Bounds on ground-state correlations in the t–J model on the pyrochlore lattice at n = 1/2

Spin-½ electrons move on an infinite three-dimensional lattice with sites A, B, C and D in each cell, and the operators c are projected so that no site is doubly occupied. Each cell's bonds, with the far end's cell offset in brackets, are A–B, A–C, A–D, B–C, B–D, C–D, B–A(1,0,0), C–A(0,1,0), D–A(0,0,1), B–D(1,0,−1), B–C(1,−1,0), C–D(0,1,−1). Each site has six bonds.

  H = Σ_bonds [−t T_ij + J(S_i·S_j − (1/4) n_i n_j)],

with T_ij = Σ_σ (c†_iσ c_jσ + h.c.), n_i = n_i↑ + n_i↓ and S_i the spin at i. Here t = −1 and J = 1. There are n = 1/2 electrons per site, or 2 per cell, and e is the ground-state energy per site. What can be proved about ⟨n(A000) n(B000)⟩ and ⟨T(A000,B000)⟩ and about other local means, in any ground state averaged over the translations and point symmetries of H? Sites are named by position, so B100 is site B of cell (1,0,0).

Bounds and proved ranges are rounded outwards (lower ends down, upper ends up), and a tiny safety margin can shift even round values. Percentages and ratios come from the printed numbers.

Averaging also over spin rotations changes none of the means bounded here. The state's expectation values (moments) have the given density, and obey four more kinds of constraint. Minimizing and maximizing a mean over all symmetric moments that do so is a semidefinite program, whose dual certifies the range.

Positivity: ⟨O†O⟩ ≥ 0 for every O on one bond, and for all linear combinations of the following. Operators are taken from windows: those of radius 0 to 2, counted in bonds, around the sites A011 B011 C011 D011 A012 C101 D110 A111 hold 8, 28 and 78 sites. The largest supplies c_i. That of radius 0 supplies S_i; n_i; c†_i c_j; c_i c_j; ñ_i c_j; S_i c_j; S_i S_j. Here a pair i, j is a bond; ñ_i = n_i − 2/3. Adjoints and all spin components are included. Positivity is also imposed for all O on the sites A000 B000 C000 D000 A001. These involve 759 moments and give e ≥ −1.287.

Energy: a ground state lies below every trial state. Uncorrelated sites, filled at random, have energy −0.1875. A Fermi sea with one fixed spin direction on each site (a net spin of 0.25 per site) gives e ≤ −0.999. Separate rods holding 17/24 of the bonds, in matrix-product states of bond dimension 120, give e ≤ −0.974. So the moments' energy is held below −0.999.

Stationarity: ⟨[H, O]⟩ = 0 for every number-conserving O. A search among O of low degree gave four independent equations with no new moments.

Stability: the state is a ground state of H − μN for some chemical potential μ, so ⟨O†[H − μN, O]⟩ ≥ 0. This is imposed for linear combinations of one-site operators from the window of radius 0. Since μ is unknown, they have to conserve N. For Hermitian O it is the sum rule ⟨[O, [H, O]]⟩ ≥ 0:
  O = n(A000) gives −6⟨T(A000,B000)⟩ ≥ 0;
  O = Sᶻ(A000) gives −1.5⟨T(A000,B000)⟩ − 4⟨S(A000)·S(B000)⟩ ≥ 0.

The table has the proved ranges as constraints are added, and then as some are weakened again.
constraints | ⟨n(A000) n(B000)⟩ | ⟨T(A000,B000)⟩ | seconds
single bonds and energy | 0.000 to 0.501 | −1.000 to 0.112 | <0.1
positivity and energy | 0.172 to 0.395 | −0.334 to −0.143 | 6
+ stationarity | 0.172 to 0.395 | −0.334 to −0.143 | 6
+ stability | 0.172 to 0.395 | −0.334 to −0.143 | 7
no energy ceiling | 0.166 to 0.501 | −0.334 to 0.001 | 5
no energy ceiling and no stability | 0.166 to 0.501 | −0.334 to 0.459 | 4
For ⟨n(A000) n(B000)⟩, stationarity leaves the range as it is. With no ceiling it is 1.5 times as wide. For ⟨T(A000,B000)⟩, stationarity leaves the range as it is. With no ceiling it is 1.8 times as wide, and there stability cuts 58% of the range.

With all constraints, the proved ranges are these, beside uncertified values.
mean | bonds apart | proved range | best trial state
⟨T(A000,B000)⟩ | 1 | −0.334 to −0.143 | −0.333
⟨T(B000,A001)⟩ | 2 | −0.202 to 0.295 | 0.122
⟨T(A000,A001)⟩ | 2 | −0.368 to 0.444 | 0.088
⟨S(A000)·S(B000)⟩ | 1 | −0.095 to 0.066 | 0.056
⟨S(A000)·S(A001)⟩ | 2 | −0.308 to 0.114 | 0.062
⟨S(B000)·S(A001)⟩ | 2 | −0.186 to 0.086 | 0.062
⟨n(A000) n(B000)⟩ | 1 | 0.172 to 0.395 | 0.222
⟨n(A000) n(A001)⟩ | 2 | 0.040 to 0.458 | 0.248
⟨n(B000) n(A001)⟩ | 2 | 0.122 to 0.421 | 0.246

The sign of the spin correlation is left open for ⟨S(A000)·S(B000)⟩, ⟨S(A000)·S(A001)⟩ and ⟨S(B000)·S(A001)⟩. The energy itself is known to 35% of the 0.812 gained over the uncorrelated sites: −1.287 ≤ e ≤ −0.999.